Driven two-photon Jaynes–Cummings model with a Stark term: lowest level of a sector

A doublet (σz = ±1, σ₊ = σ₋† = |↑⟩⟨↓|) couples to an untruncated oscillator a. In units of a's quantum,
H = a†a + 0.25σz + 0.25σz a†a + 0.1(a²σ₊ + a†²σ₋) + 0.25(σ₊ + σ₋).
Enclose the lowest energy E among the states that H connects to |1,↓⟩ (one quantum).

Bounds are rounded outwards (lower ones down, upper ones up). Gaps, misses and percentage errors come from the printed numbers.

a²σ₊ annihilates |1,↓⟩, and σ₊ and a†²σ₋ alternately generate |1,↓⟩, |1,↑⟩, |3,↓⟩, |3,↑⟩, |5,↓⟩, …. In this chain d(n) = ⟨n|H|n⟩ and β(n) = ⟨n−1|H|n⟩², counting sites from 0.
|2j+1,↓⟩: d(2j) = (2j+1) − 0.25 − 0.25(2j+1) = 1.5j + 0.5, β(2j) = 0.01(2j+1)(2j).
|2j+1,↑⟩: d(2j+1) = (2j+1) + 0.25 + 0.25(2j+1) = 2.5j + 1.5, β(2j+1) = 0.0625.
Thus d = 0.5, 1.5, 2, 4, 3.5, 6.5, 5, 9, … and β = 0, 0.0625, 0.06, 0.0625, 0.2, 0.0625, 0.42, 0.0625, ….

For any weight q > 0, a link can lower the energy by at most qψ(n)² + (β/q)ψ(n−1)², by a completed square. So H ≥ diag R, with R(n) = d(n) − q(n) − β(n+1)/q(n+1) and q(0) = 0. The weights q(2j) = 0.4(2j+1) and q(2j+1) = 1 give, for n ≥ 1,
R(2j) = 1.5j + 0.5 − 0.4(2j+1) − 0.0625 = 0.7j + 0.0375,
R(2j+1) = 2.5j + 1.5 − 1 − 0.025(2j+2) = 2.45j + 0.45.
So R = 0.4375, 0.45, 0.7375, 2.9, 1.4375, … and E ≥ R(0) = 0.4375.

Now keep sites 0 to 3 exact. For the tail, q(2j) = 0.5(2j+1) and q(2j+1) = 2.5 give, for n ≥ 1,
R(2j) = 1.5j + 0.5 − 0.5(2j+1) − 0.025 = 0.5j − 0.025,
R(2j+1) = 2.5j + 1.5 − 2.5 − 0.02(2j+2) = 2.46j − 1.04.
Beyond site 3, R(n) ≥ R(4) = 0.975 ≥ x = 0.4387, so there the pivots of H − x, eliminated inwards by p(n) = d(n) − x − β(n+1)/p(n+1), are at least q(n). From q(4) = 2.5, rounding down:
p(3): 3.5613 − 0.2/2.5 → 3.4813
p(2): 1.5613 − 0.0625/3.4813 → 1.5433
p(1): 1.0613 − 0.06/1.5433 → 1.0224
p(0): 0.0613 − 0.0625/1.0224 → 0.0001
All are positive, so E ≥ 0.4387. The state ψ = (50, −12, 2) has Σψ² = 2648 and Σdψ² = 1250 + 216 + 8 = 1474, and the links subtract 2(600√0.0625 + 24√0.06) ≥ 311.75, so ⟨H⟩ ≤ (1474 − 311.75)/2648 ≤ 0.439.

The coupling lowers the level by S = d(0) − E ≈ 0.0611. Each row is a separate certificate, whose pivots keep more digits than the worked ones.
last site kept | lower (pivots) | upper (chain cut there) | gap/S | time
1 | 0.4387 | 0.4410 | 0.038 | 3 ms
2 | 0.438850 | 0.438887 | 6.1e-4 | 3 ms
3 | 0.43886086 | 0.43886144 | 9.5e-6 | 4 ms
4 | 0.4388609692 | 0.4388609732 | 6.5e-8 | 4 ms

The bound 0.4375 misses by 2.2% of S, of which 84% is ⟨R⟩ − R(0) and 16% the dropped squares. Uncertified, ⟨a†a⟩ ≈ 1.00 and ⟨σz⟩ ≈ −0.887.

Second-order perturbation theory about site 0 gives 0.5 − 0.0625/1 ≈ 0.437500, which is too low by 2.2% of S. Fourth order adds (0.0625/1²)(0.0625/1 − 0.06/1.5) ≈ 0.001406, and the sum, 0.438906, is too high by 0.074% of S.

With the couplings scaled by λ, new round weights, and the miss and S taken from each row's upper bound:
λ | bound from the least R | E | its miss/S
0.25 | 0.49375 | [0.49609, 0.49610] | 60%
0.5 | 0.47500 | [0.48446, 0.48447] | 61%
1.5 | 0.3125 | [0.3659, 0.3660] | 40%
2 | 0.2500 | [0.2697, 0.2698] | 8.6%
3 | −0.0625 | [0.0230, 0.0231] | 18%